Kerr modes with hopping on a star with three arms

The a are boson annihilation operators, with no limit on the numbers n = a†a. Enclose the lowest eigenvalue E₀ of
  (a) H = −4a₁†a₁ − 4a₃†a₃ + a₁†²a₁² + 2a₂†²a₂² + a₃†²a₃² + 2a₄†²a₄² − (6a₁ + 3a₂ + 4a₃ + 3a₄ + a₂†a₁ + a₃†a₁ + a₄†a₁ + h.c.)
  (b) H = 4a₁†a₁ + a₂†a₂ + a₃†a₃ + a₄†a₄ + a₁†²a₁² + a₂†²a₂² + a₃†²a₃² + a₄†²a₄² − (4a₁ + 4a₂ + 4a₃ + 4a₄ + 3a₂†a₁ + 3a₃†a₁ + 3a₄†a₁ + h.c.)
  (c) H = a₁†a₁ − 4a₂†a₂ − 4a₃†a₃ − 4a₄†a₄ + 2a₁†²a₁² + 2a₂†²a₂² + 2a₃†²a₃² + 2a₄†²a₄² − (8a₁ + 8a₂ + 8a₃ + 8a₄ + 3a₂†a₁ + 3a₃†a₁ + 3a₄†a₁ + h.c.)
  (d) H = 4a₁†a₁ + a₂†a₂ + a₃†a₃ + a₄†a₄ + 2a₁†²a₁² + 2a₂†²a₂² + 2a₃†²a₃² + 2a₄†²a₄² − (12a₂ + 12a₃ + 12a₄ + 3a₂†a₁ + 3a₃†a₁ + 3a₄†a₁ + h.c.)

(a) With |A|² = A†A, put each term that changes the n's into a square:
  (1/2)|a₁ − 2a₂|² = (1/2)a₁†a₁ + 2a₂†a₂ − (a₂†a₁ + h.c.)
  |a₁ − a₃|² = a₁†a₁ + a₃†a₃ − (a₃†a₁ + h.c.)
  (1/2)|a₁ − 2a₄|² = (1/2)a₁†a₁ + 2a₄†a₄ − (a₄†a₁ + h.c.)
  3|−2 + a₁|² = 12 + 3a₁†a₁ − (6a₁ + h.c.)
  (1/2)|−3 + 2a₂|² = 9/2 + 2a₂†a₂ − (3a₂ + h.c.)
  2|−2 + a₃|² = 8 + 2a₃†a₃ − (4a₃ + h.c.)
  (1/2)|−3 + 2a₄|² = 9/2 + 2a₄†a₄ − (3a₄ + h.c.)
Since a†²a² = n(n − 1), what is left is −29 and a function of each whole number n:
  n₁(n₁ − 1) − 9n₁ ≥ −25, at n₁ = 5
  2n₂(n₂ − 1) − 4n₂ ≥ −4, at n₂ = 1
  n₃(n₃ − 1) − 7n₃ ≥ −16, at n₃ = 4
  2n₄(n₄ − 1) − 4n₄ ≥ −4, at n₄ = 1
The squares are nonnegative, so adding all this gives E₀ ≥ −78.

For an upper bound, take coherent states with α = (2, 1, 2, 1), which replace each a and a† by its α. Then ⟨H⟩ = −4·4 − 4·4 + 16 + 2 + 16 + 2 − 12·2 − 6 − 8·2 − 6 − 2·2 − 2·4 − 2·2 = −64.

Hence −78 ≤ E₀ ≤ −64, a gap of 22% of the trial energy's depth below the vacuum (at 0).

(b) Take
  3|a₁ − a₂|² = 3a₁†a₁ + 3a₂†a₂ − (3a₂†a₁ + h.c.)
  3|a₁ − a₃|² = 3a₁†a₁ + 3a₃†a₃ − (3a₃†a₁ + h.c.)
  3|a₁ − a₄|² = 3a₁†a₁ + 3a₄†a₄ − (3a₄†a₁ + h.c.)
  2|−2 + a₁|² = 8 + 2a₁†a₁ − (4a₁ + h.c.)
  2|−2 + a₂|² = 8 + 2a₂†a₂ − (4a₂ + h.c.)
  2|−2 + a₃|² = 8 + 2a₃†a₃ − (4a₃ + h.c.)
  2|−2 + a₄|² = 8 + 2a₄†a₄ − (4a₄ + h.c.)
What is left is −32 and
  n₁(n₁ − 1) − 7n₁ ≥ −16, at n₁ = 4
  n₂(n₂ − 1) − 4n₂ ≥ −6, at n₂ = 2
  n₃(n₃ − 1) − 4n₃ ≥ −6, at n₃ = 2
  n₄(n₄ − 1) − 4n₄ ≥ −6, at n₄ = 2
So E₀ ≥ −66.

For an upper bound, take coherent states with α = (1.8, 1.6, 1.6, 1.6). Then ⟨H⟩ = 4·3.24 + 2.56 + 2.56 + 2.56 + 10.4976 + 6.5536 + 6.5536 + 6.5536 − 8·1.8 − 8·1.6 − 8·1.6 − 8·1.6 − 6·2.88 − 6·2.88 − 6·2.88 = −53.8416.

Hence −66 ≤ E₀ ≤ −53.8416, a gap of 23% of the trial energy's depth below the vacuum (at 0).

(c) Take
  3|a₁ − a₂|² = 3a₁†a₁ + 3a₂†a₂ − (3a₂†a₁ + h.c.)
  3|a₁ − a₃|² = 3a₁†a₁ + 3a₃†a₃ − (3a₃†a₁ + h.c.)
  3|a₁ − a₄|² = 3a₁†a₁ + 3a₄†a₄ − (3a₄†a₁ + h.c.)
  4|−2 + a₁|² = 16 + 4a₁†a₁ − (8a₁ + h.c.)
  4|−2 + a₂|² = 16 + 4a₂†a₂ − (8a₂ + h.c.)
  4|−2 + a₃|² = 16 + 4a₃†a₃ − (8a₃ + h.c.)
  4|−2 + a₄|² = 16 + 4a₄†a₄ − (8a₄ + h.c.)
What is left is −64 and
  2n₁(n₁ − 1) − 12n₁ ≥ −24, at n₁ = 3
  2n₂(n₂ − 1) − 11n₂ ≥ −21, at n₂ = 3
  2n₃(n₃ − 1) − 11n₃ ≥ −21, at n₃ = 3
  2n₄(n₄ − 1) − 11n₄ ≥ −21, at n₄ = 3
So E₀ ≥ −151.

For an upper bound, take coherent states with α = (1.8, 1.8, 1.8, 1.8). Then ⟨H⟩ = 3.24 − 4·3.24 − 4·3.24 − 4·3.24 + 2·10.4976 + 2·10.4976 + 2·10.4976 + 2·10.4976 − 16·1.8 − 16·1.8 − 16·1.8 − 16·1.8 − 6·3.24 − 6·3.24 − 6·3.24 = −125.1792.

Hence −151 ≤ E₀ ≤ −125.1792, a gap of 21% of the trial energy's depth below the vacuum (at 0).

(d) Take
  (1/4)|4a₁ − 3a₂|² = 4a₁†a₁ + (9/4)a₂†a₂ − (3a₂†a₁ + h.c.)
  (1/4)|4a₁ − 3a₃|² = 4a₁†a₁ + (9/4)a₃†a₃ − (3a₃†a₁ + h.c.)
  (1/4)|4a₁ − 3a₄|² = 4a₁†a₁ + (9/4)a₄†a₄ − (3a₄†a₁ + h.c.)
  (4/5)|−5 + 3a₂|² = 20 + (36/5)a₂†a₂ − (12a₂ + h.c.)
  (4/5)|−5 + 3a₃|² = 20 + (36/5)a₃†a₃ − (12a₃ + h.c.)
  (4/5)|−5 + 3a₄|² = 20 + (36/5)a₄†a₄ − (12a₄ + h.c.)
What is left is −60 and
  2n₁(n₁ − 1) − 8n₁ ≥ −12, at n₁ = 2
  2n₂(n₂ − 1) − (169/20)n₂ ≥ −267/20, at n₂ = 3
  2n₃(n₃ − 1) − (169/20)n₃ ≥ −267/20, at n₃ = 3
  2n₄(n₄ − 1) − (169/20)n₄ ≥ −267/20, at n₄ = 3
So E₀ ≥ −112.05.

For an upper bound, take coherent states with α = (1.5, 1.5, 1.5, 1.5). Then ⟨H⟩ = 4·2.25 + 2.25 + 2.25 + 2.25 + 2·5.0625 + 2·5.0625 + 2·5.0625 + 2·5.0625 − 24·1.5 − 24·1.5 − 24·1.5 − 6·2.25 − 6·2.25 − 6·2.25 = −92.25.

Hence −112.05 ≤ E₀ ≤ −92.25, a gap of 21% of the trial energy's depth below the vacuum (at 0).